³⁶Ar in Elliott's model with Majorana exchange, spin–orbit coupling and pairing: Casimir bounds

³⁶Ar is modelled as ten protons and ten neutrons in the sd shell, a finite basis of six oscillator orbitals, outside ¹⁶O. In MeV,
H = −0.02 Q·Q − M − 0.5 Σl·s − 0.2 P,
where Q = Σ √(16π/5) r²Y₂ is Elliott's quadrupole operator within the shell (oscillator length 1), M sums the exchange of positions over all pairs, Σl·s is the spin–orbit coupling, and P is isovector pairing, which has the eigenvalue 6 on one fully coherent L = S = 0 pair. Bound the ground-state energy E.

Bounds are rounded outwards (lower ones down, upper ones up). Gaps come from the printed numbers.

E is at least the sum of the terms' separate minima, which group theory bounds. Q·Q = 4C − 3L(L + 1) ≤ 4C, with the SU(3) Casimir C = λ² + μ² + λμ + 3λ + 3μ. The orbital symmetry is a Young diagram of 20 boxes, with at most four columns (for the four spin–isospin states). Its greatest C comes from giving its rows to orbitals (n_z, n_x, n_y) in an extreme order, with λ = Σ(n_z − n_x) and μ = Σ(n_x − n_y). For [4 4 4 4 4],
4·(2,0,0) + 4·(1,1,0) + 4·(1,0,1) + 4·(0,2,0) + 4·(0,1,1) = (16, 16, 8), so (λ, μ) = (0, 8) and C = 88.
M is fixed by the diagram, as pairs in a row minus pairs in a column: 30 − 40 = −10.
The five diagrams are:
diagram | quanta | (λ, μ) | C | M | −0.08 C − M
[4 4 4 4 4] | (16, 16, 8) | (0, 8) | 88 | −10 | 2.96
[4 4 4 4 3 1] | 4·(2,0,0) + 4·(1,1,0) + 4·(1,0,1) + 4·(0,2,0) + 3·(0,1,1) + (0,0,2) = (16, 15, 9) | (1, 6) | 64 | −14 | 8.88
[4 4 4 4 2 2] | 4·(2,0,0) + 4·(1,1,0) + 4·(1,0,1) + 4·(0,2,0) + 2·(0,1,1) + 2·(0,0,2) = (16, 14, 10) | (2, 4) | 46 | −16 | 12.32
[4 4 4 3 3 2] | 4·(2,0,0) + 4·(1,1,0) + 4·(0,2,0) + 3·(1,0,1) + 3·(0,1,1) + 2·(0,0,2) = (15, 15, 10) | (0, 5) | 40 | −18 | 14.8
[4 4 3 3 3 3] | 4·(2,0,0) + 4·(1,1,0) + 3·(1,0,1) + 3·(0,2,0) + 3·(0,1,1) + 3·(0,0,2) = (15, 13, 12) | (2, 1) | 16 | −22 | 20.72

Next, l·s is 1 in d5/2, 0 in s1/2 and −3/2 in d3/2. Filling in that order with protons and with neutrons, Σl·s ≤ 2·[6·1 + 2·0 + 2·(−3/2)] = 6. The SO(5) quasi-spin Casimir gives P = (20 − v)(10 − v)/8 + [t(t + 1) − T(T + 1)]/2, when v nucleons of isospin t are unpaired. For T ≥ 0, its greatest values are 25 at (v, t, T) = (0, 0, 0), 22 at (0, 0, 2), 19 at (2, 1, 0), 18 at (2, 1, 1) and 17 at (2, 0, 1). Together, E ≥ 2.96 − 0.5·6 − 0.2·25 = −5.04 MeV.

The density-matrix conditions DQG (⟨O†O⟩ ≥ 0 for O quadratic in the nucleon operators) and T1, T2 (⟨O†O + OO†⟩ ≥ 0 for cubic O) treat the terms together. The caps Q·Q ≤ 352, M ≤ −10, Σl·s ≤ 6 and P ≤ 25 can be added to them. Gaps to the best upper bound are shares of the quadrupole energy's cap, 7.04 MeV, and the relaxations' means are uncertified.
method | bound | gap | ⟨Q·Q⟩ | ⟨M⟩ | ⟨Σl·s⟩ | ⟨P⟩ | time
separate minima | ≥ −5.04 | 58% | – | – | – | – | –
DQG | ≥ −2.03 | 16% | 342.98 | −10.13 | 0.87 | 24.34 | 80 ms
DQG, caps | ≥ −2.03 | 16% | 342.98 | −10.13 | 0.87 | 24.34 | 80 ms
DQG, T1, T2 | ≥ −1.07 | 2.0% | 341.93 | −10.26 | 0.92 | 20.12 | 0.7 s
DQG, T1, T2, caps | ≥ −1.07 | 2.0% | 341.93 | −10.26 | 0.92 | 20.12 | 0.7 s
Hartree–Fock | ≤ 0.71 | – | 303.44 | −10.13 | 0.71 | 15.00 | 0.1 s
diagonalization | ≤ −0.93 | – | 340.77 | −10.23 | 0.90 | 19.45 | 0.1 s

With T1 and T2, the caps add nothing to these digits. In the best trial state, the terms fall short of their caps by 0.02·(352 − 340.77) ≈ 0.22 MeV (Q·Q), 1·(−10 − (−10.23)) ≈ 0.23 MeV (M), 0.5·(6 − 0.90) ≈ 2.55 MeV (Σl·s) and 0.2·(25 − 19.45) ≈ 1.11 MeV (P). In all, −1.07 ≤ E ≤ −0.93 MeV, with the lower bound from the row for DQG, T1 and T2, whose own certificate isn't printed. Any other diagram raises the separate minima by at least 5.92, and E is at most 4.11 above them, so the ground state has weight at least 1 − 4.11/5.92 ≥ 0.30 in [4 4 4 4 4].